The low levels of HeH₁₂¹³⁺ as a capped hexagonal prism

Nuclei 1–6 (charge 1) are at height z = 0.72, 1.2 from the z axis, at azimuths 0°, 60°, …, 300°; nuclei 7–12 (charge 1) are at height z = −0.72, 1.2 from the z axis, at azimuths 0°, 60°, …, 300°; nucleus 13 (charge 2) is at (0,0,1.68). They are held fixed. An electron in ℝ³, at distances r₁, …, r₁₃ from them, has H = −½Δ − 1/r₁ − … − 1/r₁₂ − 2/r₁₃ in atomic units. Which levels lie below −5.445, and in what order?

Bounds are rounded outwards (lower ones down, upper ones up). Gaps come from the printed bounds.

The point group C₆v makes the sites within {1–6} and {7–12} equivalent. Its 6 symmetry sectors are named here by a function that belongs to each, about the centroid, (s) being the invariant one and φ the azimuth; (x,y) and (xy) are 2-fold. The second level of (s) is called 2(s). One s orbital on each of the 13 sites spans 3×(s), 2×(x,y), 2×(xy) and 2×(cos 3φ), and the 39 p orbitals span 5×(s), 7×(x,y), 6×(xy), 4×(cos 3φ), 2×(sin 3φ) and 2×(sin 6φ).

The table gives the distances Rᵢⱼ and, from their unrounded values, the potential of the other charges Zⱼ and ⟨H⟩ (rounded up) in each nucleus's own 1s orbital.
site | to 1–6 | to 7–12 | to 13 | Σ Zⱼ/Rᵢⱼ | 1s energy
1 | 1.2 (×2), 2.08 (×2), 2.4 | 1.44, 1.87 (×2), 2.53 (×2), 2.80 | 1.54 | 7.26 | −7.02
7 | 1.44, 1.87 (×2), 2.53 (×2), 2.80 | 1.2 (×2), 2.08 (×2), 2.4 | 2.68 | 6.70 | −6.60
13 | 1.54 (×6) | 2.68 (×6) | – | 6.14 | −8.10

By Birman–Schwinger, the levels below −(3.3)²/2 are as many as the eigenvalues above 3.3 of Σ ZᵢPᵢₙ/n, where Zᵢ is site i's charge and Pᵢₙ projects on its shell n of Sturmians (hydrogen orbitals with exponent 3.3) in the inner product of −½Δ + 5.445. Past shell N, replacing 1/n by 0 can only lower that count, and by 1/(N+1) only raise it. The larger count is finite once 14/(N+1) < 3.3, from N = 4 on. Interval arithmetic gives these numbers of levels in each sector, and of states in all:
N | (s) | (x,y) | (xy) | others | states | time
2 | ≥0 | ≥0 | ≥0 | ≥0 | ≥0 | 5 ms
3 | ≥1 | ≥0 | ≥0 | ≥0 | ≥1 | 7 ms
4 | 2–8 | 1–5 | 0–3 | 0–3 | 4–27 | 30 ms
6 | 4 | 2 | 1 | 0 | 10 | 80 ms
So exactly 10 states, not counting spin, lie below −5.445.

Moving the exponent from 3.3 until a count changes encloses each level E.
level | N=4 (0.1 s) | N=8 (0.5 s) | N=11 (2.9 s) | functions | last gap/(−E)
1(s) | [−10.2, −7.4] | [−8.965, −8.888] | [−8.944, −8.914] | 653 | 0.3%
2(s) | [−8.86, −5.75] | [−8.01, −7.83] | [−7.957, −7.898] | 653 | 0.7%
3(s) | [−7.93, −4.05] | [−6.89, −6.62] | [−6.825, −6.745] | 653 | 1%
4(s) | [−6.67, −3.76] | [−6.016, −5.967] | [−6.0077, −5.9987] | 653 | 0.2%
1(x,y) | [−8.16, −5.58] | [−7.645, −7.598] | [−7.635, −7.621] | 1098 | 0.2%
2(x,y) | [−7.44, −3.73] | [−6.49, −6.41] | [−6.474, −6.452] | 1098 | 0.3%
1(xy) | [−7.24, −3.59] | [−6.307, −6.226] | [−6.292, −6.272] | 1092 | 0.3%
Of 14 pairs of levels in different sectors, these columns order 1, 14 and 14. N = 11 proves 1(s) < 2(s) < 1(x,y) < 3(s) < 2(x,y) < 1(xy) < 4(s).

The first excitation, to 2(s), costs between 0.957 and 1.05.

With all lengths times 0.5, N = 11 gives 1(s) in [−16.1282, −16.1182], 2(s) in [−12.899, −12.877], 1(x,y) in [−12.4491, −12.4400], 3(s) in [−9.339, −9.311], 2(x,y) in [−9.160, −9.147], 1(xy) in [−8.8153, −8.8057] and 4(s) in [−8.8093, −8.8029]. These enclosures don't show that any pair changes order.